One electron on the bare nuclei of H₅BO₂Si (SMILES OB(O)[SiH3])

The 9 nuclei of H₅BO₂Si are fixed by this idealized Z-matrix, in bohr and degrees:
O1
B2 O1 2.75
O3 B2 2.75 O1 120
Si4 B2 3.65 O1 120 O3 180
H5 O1 1.85 B2 105 O3 90
H6 O3 1.85 B2 105 O1 −90
H7 Si4 2.8 B2 109 O1 180
H8 Si4 2.8 B2 109 O1 60
H9 Si4 2.8 B2 109 O1 −60
One nonrelativistic electron in ℝ³ has H = −½Δ − Σ Zᵢ/rᵢ in atomic units. We enclose the deepest levels of this ion, H₅BO₂Si³⁹⁺.

Bounds are rounded outwards (lower ones down, upper ones up). Percentages come from the printed numbers.

Near a nucleus Z, the other 8 attract by Φ + U₁ + U₂ + …, where the multipole Uₗ has the angular mean square (Mₗrˡ)²/(2l+1), so M₁ is the field. Its 1s level should be near e = −Z²/2 − Φ. Distances are shown rounded, but all sums use them unrounded.
O1: Φ = 5/2.75 + 8/4.76 + 14/5.56 + 1/1.85 + 1/5.48 + 1/7.78 + 2×1/6.45 ≈ 7.177, so e ≈ −39.177. The fields, 0.66 from B2, 0.45 from Si4, 0.35 from O3, 0.29 from H5 and 4 more, combine to M₁ = 1.37; M₂ = 0.291 and M₃ = 0.152.
O3: Φ = 8/4.76 + 5/2.75 + 14/5.56 + 1/5.48 + 1/1.85 + 1/5.94 + 2×1/7.36 ≈ 7.178, so e ≈ −39.178. The fields, 0.66 from B2, 0.45 from Si4, 0.35 from O1, 0.29 from H6 and 4 more, combine to M₁ = 1.37; M₂ = 0.291 and M₃ = 0.152.
Si4: Φ = 2×8/5.56 + 5/3.65 + 2×1/6.22 + 3×1/2.8 ≈ 5.640, so e ≈ −103.640. The fields, 0.38 from B2, 0.26 from O1, 0.26 from O3, 0.13 from H7 and 4 more, combine to M₁ = 0.762; M₂ = 0.129 and M₃ = 0.065.

Cutting space into disjoint balls and their exterior, with Neumann conditions, lowers every level. For a nucleus alone in a ball of radius d, the slopes of hydrogen's regular s and p solutions at Zd give floors, in units of Z²: Si (d = 1) has its first two levels above −0.501×196 and −0.127×196; O (d = 1.1) has its first two levels above −0.501×64 and −0.151×64; B (d = 0.8) has no level under −0.53×25; H (d = 0.6) has no level under −2.557. In Si4's ball the others attract by at most Σ Z/(distance − 1) ≈ 2×8/4.56 + 5/2.65 + 2×1/5.22 + 3×1/1.8, which rounds up to 7.5. The exterior's potential is harmonic, so it is lowest on some ball's surface. For each ball, here are that attraction, the floors under its first two levels, and the floor under the potential on its surface.
ball | others | first | second | surface
O1, O3 | 10.5 | −42.6 | −20.2 | −17.8
B2 | 14.5 | −27.8 | – | −20.8
Si4 | 7.5 | −105.7 | −32.4 | −21.5
H5 (the worst H) | 12.8 | −15.4 | – | −14.5
So at most 3 levels lie under ρ = −32.4, set by Si4's second level, and the ground energy is at least −105.7, against −800 for the united atom. The balls tried give no ρ a full hartree above the 1s levels of B, so those aren't enclosed.

With that count, Temple's lower bound lies about σ²/(−32.4 − e) under the energy of a trial function with variance σ². A plain 1s has σ² ≈ M₁²/Z² + 9M₂²/2Z⁴ + 45M₃²/Z⁶. The factor 1 + Σ Uₗ(1/(lZ²) + r/((l+1)Z)), over l ≤ L, cancels those multipoles and gains about 9M₁²/4Z⁴ + 15M₂²/2Z⁶ + 525M₃²/8Z⁸.
O1: σ² ≈ 1.37²/64 + 0.291²/910 + 0.152²/5825 ≈ 0.029, and with every remainder bounded it is at most 0.030, costing 0.030/6.78 = 0.0044. Polarizing gains 0.0010 + 2.4×10⁻⁶ + 9.0×10⁻⁸, and leaves σ² ≤ 0.00014, 1.4×10⁻⁵, 8.8×10⁻⁶ for L = 1, 2, 3.
O3: σ² ≈ 1.37²/64 + 0.291²/910 + 0.152²/5825 ≈ 0.029, and with every remainder bounded it is at most 0.030, costing 0.030/6.78 = 0.0044. Polarizing gains 0.0010 + 2.4×10⁻⁶ + 9.0×10⁻⁸, and leaves σ² ≤ 0.00014, 1.4×10⁻⁵, 8.8×10⁻⁶ for L = 1, 2, 3.
Si4: σ² ≈ 0.762²/196 + 0.129²/8537 + 0.065²/167323 ≈ 0.0030, and with every remainder bounded it is at most 0.0030, costing 0.0030/71.2 = 4.2×10⁻⁵. Polarizing gains 3.4×10⁻⁵ + 1.7×10⁻⁸ + 1.9×10⁻¹⁰, and leaves σ² ≤ 2.2×10⁻⁶, 3.6×10⁻⁸, 8.5×10⁻⁹ for L = 1, 2, 3.

Lehmann's method treats the 3 functions together: if (H−λ)(H−ρ) is negative on the span of m of them, m levels lie between λ and ρ. Terms between sites are bounded by Cauchy–Schwarz. This and Ritz's upper bounds take 0.3 s of interval arithmetic. The table has each level's enclosure without polarization, its widths before rounding as L grows, and the best enclosure.
level | near | L=0 | widths at L=1, 2, 3 | best | width/Φ
1 | Si4 | [−103.640004, −103.639961] | 3×10⁻⁸, 5×10⁻¹⁰, 1×10⁻¹⁰ | [−103.639995924, −103.639995923] | 2×10⁻⁸%
2 | O3 | [−39.1826, −39.1781] | 2×10⁻⁵, 2×10⁻⁶, 1×10⁻⁶ | [−39.179206, −39.179203] | 4×10⁻⁵%
3 | O1 | [−39.1813, −39.1768] | 2×10⁻⁵, 2×10⁻⁶, 1×10⁻⁶ | [−39.177883, −39.177881] | 3×10⁻⁵%

The O levels spread over at least 0.00132, from O3 up to O1. To more digits O1's e is in [−39.1768463, −39.1768462], so level 3 lies between 0.00103 and 0.00104 below it. The balls' −105.7 was 2.0% too low.